Barta and Temple with polynomials for a linear-plus-quadratic potential in a ball

(a) A particle in the unit ball, with ψ = 0 on the boundary, has H = −∇² + V with V = −2r − 20r² (ħ²/2m = 1). E₀ is its lowest energy with angular momentum ℓ = 1. Enclose E₀.
(b) As in (a), with V = −4r − 20r².
(c) As in (a), with V = −30r − 20r².

Bounds are rounded outwards (lower ones down, upper ones up), the second level without V is rounded down, and energy variances are rounded up. Gaps and percentages come from the rounded numbers as printed.

(a) Writing ψ = rYf(r), with Y a spherical harmonic, makes f a radial function in 5 dimensions, with ∇²f = f″ + 4f′/r and weight r⁴.

If f > 0 inside, Barta's inequality gives E₀ ≥ inf U, where U = Hf/f.

For f = (1 − r)(1 + r) = 1 − r², Hf = 10 − 2r − 20r² + 2r³ + 20r⁴, and
  (1 − r)(1 + r)(U − 43/6) = 17/6 − 2r − 77r²/6 + 2r³ + 20r⁴ = 20(r² + r/20 − 7/20)² + (67/60)(r − 39/67)² + 1/201 ≥ 0
so E₀ ≥ 43/6 > 7.166.

For f = (1 − r)(1 + r − r²) = 1 − 2r² + r³, Hf = 20 − 20r − 20r² + 4r³ + 38r⁴ − 20r⁵, and
  (1 − r)(1 + r − r²)(U − 109/12) = 131/12 − 20r − 11r²/6 − 61r³/12 + 38r⁴ − 20r⁵ = (r − 3/4)²[r(1 − r)(12 + 20r) + 37r/6 + 1735/672] + (4107/224)(r − 319/444)² ≥ 0
so E₀ ≥ 109/12 > 9.083.

Without V the second level of this sector is j² > 59, with j the second zero of the Bessel function of order 3/2. As
  V + 22 = 22 − 2r − 20r² = (1 − r)(22 + 20r) ≥ 0
H's second level is E₁ ≥ 59 − 22 = 37 = ρ. If E₁ ≥ ρ, then (H − E₀)(H − ρ) ≥ 0, so a state of mean energy η < ρ and variance σ² gives Temple's bounds η − σ²/(ρ − η) ≤ E₀ ≤ η.

For f = 1 + r − 4r² + 2r³, (H − 11)f = −4/r + 29 − 49r + 22r² − 34r³ + 76r⁴ − 40r⁵. Averaging over the normalized measure, ⟨rⁿ⟩ = 5/(n + 5). Then
  ‖f‖² = ⟨1 + 2r − 7r² − 4r³ + 20r⁴ − 16r⁵ + 4r⁶⟩ = 1 + 5/3 − 5 − 5/2 + 100/9 − 8 + 20/11 = 19/198
  (f, (H − 11)f) = ⟨−4/r + 25 − 4r − 151r² + 242r³ − 144r⁴ + 216r⁵ − 412r⁶ + 312r⁷ − 80r⁸⟩ = −5 + 25 − 10/3 − 755/7 + 605/4 − 80 + 108 − 2060/11 + 130 − 400/13 = 211/12012
  ‖(H − 11)f‖² = ⟨16/r² − 232/r + 1233 − 3018r + 3949r² − 4736r³ + 8544r⁴ − 11264r⁵ + 8420r⁶ − 6928r⁷ + 8496r⁸ − 6080r⁹ + 1600r¹⁰⟩ = 80/3 − 290 + 1233 − 2515 + 19745/7 − 2960 + 14240/3 − 5632 + 42100/11 − 8660/3 + 42480/13 − 15200/7 + 1600/3 = 251/1001
so η = 11 + (211/12012)/(19/198) = 38671/3458 and σ² = (251/1001)/(19/198) − (633/3458)² < 2.58. Thus E₀ ≥ 38671/3458 − 2.58/(37 − 38671/3458) > 11.083.

So 11.083 ≤ E₀ ≤ 11.184, a gap of 0.49% of the kinetic energy (20.6). Numerically (uncertified) E₀ ≈ 11.1284. On the same scale the lower bounds 7.166, 9.083 and 11.083 miss it by 19%, 9.9% and 0.22%, and the upper by 0.27%.

(b) For f = (1 − r)(1 + r/2) = 1 − r/2 − r²/2, Hf = 2/r + 5 − 4r − 18r² + 12r³ + 10r⁴, and
  r(1 − r)(2 + r)(U − 6) = 4 − 2r − 2r² − 30r³ + 24r⁴ + 20r⁵ = r(r − 2/3)²(86/3 + 152r/3 + 20r²) + (370/27)(r − 199/370)² + 359/9990 ≥ 0
so E₀ ≥ 6.

For f = (1 − r)(1 + r − r²) = 1 − 2r² + r³, Hf = 20 − 22r − 20r² + 8r³ + 36r⁴ − 20r⁵, and
  (1 − r)(1 + r − r²)(U − 61/8) = 99/8 − 22r − 19r²/4 + 3r³/8 + 36r⁴ − 20r⁵ = (r − 3/4)²[r(1 − r)(14 + 20r) + 53r/8 + 2519/384] + (6241/384)(r − 231/316)² ≥ 0
so E₀ ≥ 61/8 = 7.625.

As
  V + 24 = 24 − 4r − 20r² = (1 − r)(24 + 20r) ≥ 0
H's second level is E₁ ≥ 59 − 24 = 35 = ρ.

For f = 1 + r − 4r² + 2r³, (H − 10)f = −4/r + 30 − 50r + 16r² − 24r³ + 72r⁴ − 40r⁵. Averaging over the normalized measure, ⟨rⁿ⟩ = 5/(n + 5). Then
  ‖f‖² = ⟨1 + 2r − 7r² − 4r³ + 20r⁴ − 16r⁵ + 4r⁶⟩ = 1 + 5/3 − 5 − 5/2 + 100/9 − 8 + 20/11 = 19/198
  (f, (H − 10)f) = ⟨−4/r + 26 − 4r − 162r² + 252r³ − 116r⁴ + 160r⁵ − 376r⁶ + 304r⁷ − 80r⁸⟩ = −5 + 26 − 10/3 − 810/7 + 315/2 − 580/9 + 80 − 1880/11 + 380/3 − 400/13 = −67/18018
  ‖(H − 10)f‖² = ⟨16/r² − 240/r + 1300 − 3128r + 3652r² − 3616r³ + 7296r⁴ − 10368r⁵ + 6880r⁶ − 4736r⁷ + 7104r⁸ − 5760r⁹ + 1600r¹⁰⟩ = 80/3 − 300 + 1300 − 7820/3 + 18260/7 − 2260 + 12160/3 − 5184 + 34400/11 − 5920/3 + 35520/13 − 14400/7 + 1600/3 = 1028/3003
so η = 10 + (−67/18018)/(19/198) = 17223/1729 and σ² = (1028/3003)/(19/198) − (67/1729)² < 3.57. Thus E₀ ≥ 17223/1729 − 3.57/(35 − 17223/1729) > 9.818.

So 9.818 ≤ E₀ ≤ 9.962, a gap of 0.70% of the kinetic energy (20.6). Numerically (uncertified) E₀ ≈ 9.8824. On the same scale the lower bounds 6.000, 7.625 and 9.818 miss it by 19%, 11% and 0.31%, and the upper by 0.39%.

(c) For f = (1 − r)(1 + r) = 1 − r², Hf = 10 − 30r − 20r² + 30r³ + 20r⁴, and
  (1 − r)(1 + r)(U + 23/2) = 43/2 − 30r − 63r²/2 + 30r³ + 20r⁴ = (r − 7/10)²(239/10 + 58r + 20r²) + 16(r − 39/50)² + 273/5000 ≥ 0
so E₀ ≥ −23/2 = −11.5.

As
  V + 50 = 50 − 30r − 20r² = (1 − r)(50 + 20r) ≥ 0
H's second level is E₁ ≥ 59 − 50 = 9 = ρ.

For f = 1 − r, (H + 6)f = 4/r + 6 − 36r + 10r² + 20r³. Averaging over the normalized measure, ⟨rⁿ⟩ = 5/(n + 5). Then
  ‖f‖² = ⟨1 − 2r + r²⟩ = 1 − 5/3 + 5/7 = 1/21
  (f, (H + 6)f) = ⟨4/r + 2 − 42r + 46r² + 10r³ − 20r⁴⟩ = 5 + 2 − 35 + 230/7 + 25/4 − 100/9 = −1/252
  ‖(H + 6)f‖² = ⟨16/r² + 48/r − 252 − 352r + 1576r² − 480r³ − 1340r⁴ + 400r⁵ + 400r⁶⟩ = 80/3 + 60 − 252 − 880/3 + 7880/7 − 300 − 6700/9 + 200 + 2000/11 = 3064/693
so η = −6 + (−1/252)/(1/21) = −73/12 and σ² = (3064/693)/(1/21) − (1/12)² < 92.9. Thus E₀ ≥ −73/12 − 92.9/(9 + 73/12) > −12.25.

So −11.50 ≤ E₀ ≤ −6.08, a gap of 25% of the kinetic energy (21.7). Numerically (uncertified) E₀ ≈ −6.708. On the same scale the lower bounds −11.50 and −12.25 miss it by 22% and 26%, and the upper by 2.9%.